Certifying the spin gap of 1,4-diphenylbutadiene in the Hubbard model

The molecule is C₁₆H₁₄, with the SMILES C(C=Cc1ccccc1)=Cc1ccccc1. Its 16 carbons, numbered in that order, have one π orbital each, and the 17 bonds are 1–2–…–9, 10–11–…–16, 1–10, 4–9 and 11–16. The Hamiltonian is H = −t Σ hᵢⱼ + U Σ nᵢ↑nᵢ↓, where hᵢⱼ = Σσ (c†ᵢσ cⱼσ + h.c.) hops along a bond. Here t = 1 and U = 1.5, so energies are in units of t.

For 16 π electrons in this finite lattice model, E(M) is the lowest energy with Sᶻ = M, that is, with total spin at least M. Is the ground state a singlet, and by what margin?

Bounds are rounded outwards (lower ones down, upper ones up). Gaps and percentages come from the rounded numbers.

The Hückel levels are ±2.183, ±2.123, ±1.667, ±1.342, ±1 (three times) and ±0.386, so 16 free electrons close a shell below a gap of 0.772. Atoms 1, 3, 5, 7, 9, 11, 13 and 15 form one sublattice, against eight in the other, so Lieb's theorem gives S = 0, but not the size of the gap.

Free electrons have −21.40 at M = 0 and −20.63 at M = 1. With the interaction, matrix-product states of bond dimension 200 give E(0) ≤ −16.020 and E(1) ≤ −15.403.

The trial states suggest Δ = E(1) − E(0) ≈ 0.617, but a positive lower bound on Δ needs a lower bound on E(1) above −16.020. We minimize ⟨H⟩ over moments for which ⟨A†B⟩ is a positive semidefinite matrix, and verify the dual solution in interval arithmetic. The sector enters as ⟨A†Z⟩ = 0 for Z = Σnᵢ − 16 and, for M = 1, the total Sᶻ − 1. Moments are averaged over particle–hole conjugation and the eight permutations of the atoms that preserve H. Rung 0 draws A and B from 1, cᵢσ, nᵢ, nᵢ↑nᵢ↓, cᵢ↑cᵢ↓ and the spins Sᵢ, and each later rung adds a family, all together with adjoints, spin-rotated images and i ↔ j.

rung | added | moments | seconds | E(0) ≥ | E(1) ≥ | Δ ≥ | Δ ≤
0 | – | 184 and 316 | 0.3 | −21.402 | −20.630 | −4.610 | 5.999
1 | nᵢ↓cᵢ↑ on the 16 atoms | 238 and 425 | 0.4 | −16.430 | −15.906 | 0.114 | 1.027
2 | Sᶻᵢcⱼ↑ + S⁻ᵢcⱼ↓ on the 17 bonds | 424 and 812 | 1.4 | −16.213 | −15.646 | 0.374 | 0.810
3 | Sᶻᵢcₖ↑ + S⁻ᵢcₖ↓ on the 20 pairs i, k two bonds apart | 778 and 1539 | 5.7 | −16.142 | −15.585 | 0.435 | 0.739
4 | nᵢcⱼ↑ on the 17 bonds | 1174 and 2365 | 16 | −16.128 | −15.553 | 0.467 | 0.725
5 | c†ⱼ↓cᵢ↑cᵢ↓ on the 17 bonds | 1674 and 3399 | 33 | −16.079 | −15.505 | 0.515 | 0.676
6 | c†ᵢσ cⱼσ′ and cᵢσ cⱼσ′ on the 17 bonds | 1897 and 3886 | 49 | −16.079 | −15.502 | 0.518 | 0.676

Rung 1 is the first to prove Δ > 0, and the last bracket is 26% as wide as the expected gap. So the ground state is a singlet, and these bounds put every other spin at least 0.518 higher. The differences of each rung's two lower bounds, 0.524, 0.567, 0.557, 0.575, 0.574 and 0.577 from rung 1 on, are only estimates. At rung 3, a rotation-invariant mixture with only ⟨S²⟩ ≥ 2 has 778 moments and gives E(1) ≥ −16.140, a loss of 0.555.

Some uncertified moments at rung 6, beside the symmetry-averaged trial states', are:

moment | M = 0, optimum | M = 0, trial | M = 1, optimum | M = 1, trial
⟨Sᶻ₁⟩ | 0.000 | 0.000 | 0.088 | 0.090
⟨Sᶻ₃⟩ | 0.000 | 0.000 | 0.204 | 0.231
⟨Sᶻ₄⟩ | 0.000 | 0.000 | 0.002 | −0.008
⟨Sᶻ₅⟩ | 0.000 | 0.000 | 0.074 | 0.074
⟨Sᶻ₆⟩ | 0.000 | 0.000 | −0.009 | −0.020
⟨Sᶻ₇⟩ | 0.000 | 0.000 | 0.078 | 0.079
⟨h₁₂⟩ | 1.007 | 0.975 | 1.361 | 1.424
⟨h₁,₁₀⟩ | 1.482 | 1.515 | 0.988 | 0.926
⟨h₃₄⟩ | 0.874 | 0.847 | 1.065 | 1.070
⟨h₄₅⟩ | 1.160 | 1.172 | 1.052 | 1.058
⟨h₅₆⟩ | 1.318 | 1.321 | 1.337 | 1.356
⟨h₆₇⟩ | 1.270 | 1.275 | 1.225 | 1.234

For other values of U the first rungs give these lower bounds on Δ.

U | E(0) ≤ | E(1) ≤ | difference | rung 1 | rung 2 | rung 3 | rung 4
1 | −17.675 | −17.008 | 0.667 | 0.403 | 0.533 | 0.570 | 0.592
2 | −14.508 | −13.940 | 0.568 | −0.184 | 0.209 | 0.296 | 0.334
4 | −9.890 | −9.510 | 0.380 | −1.095 | −0.377 | −0.143 | −0.111
8 | −5.564 | −5.378 | 0.186 | −1.346 | −0.623 | −0.273 | −0.260
16 | −2.887 | −2.795 | 0.092 | −0.865 | −0.414 | −0.140 | −0.135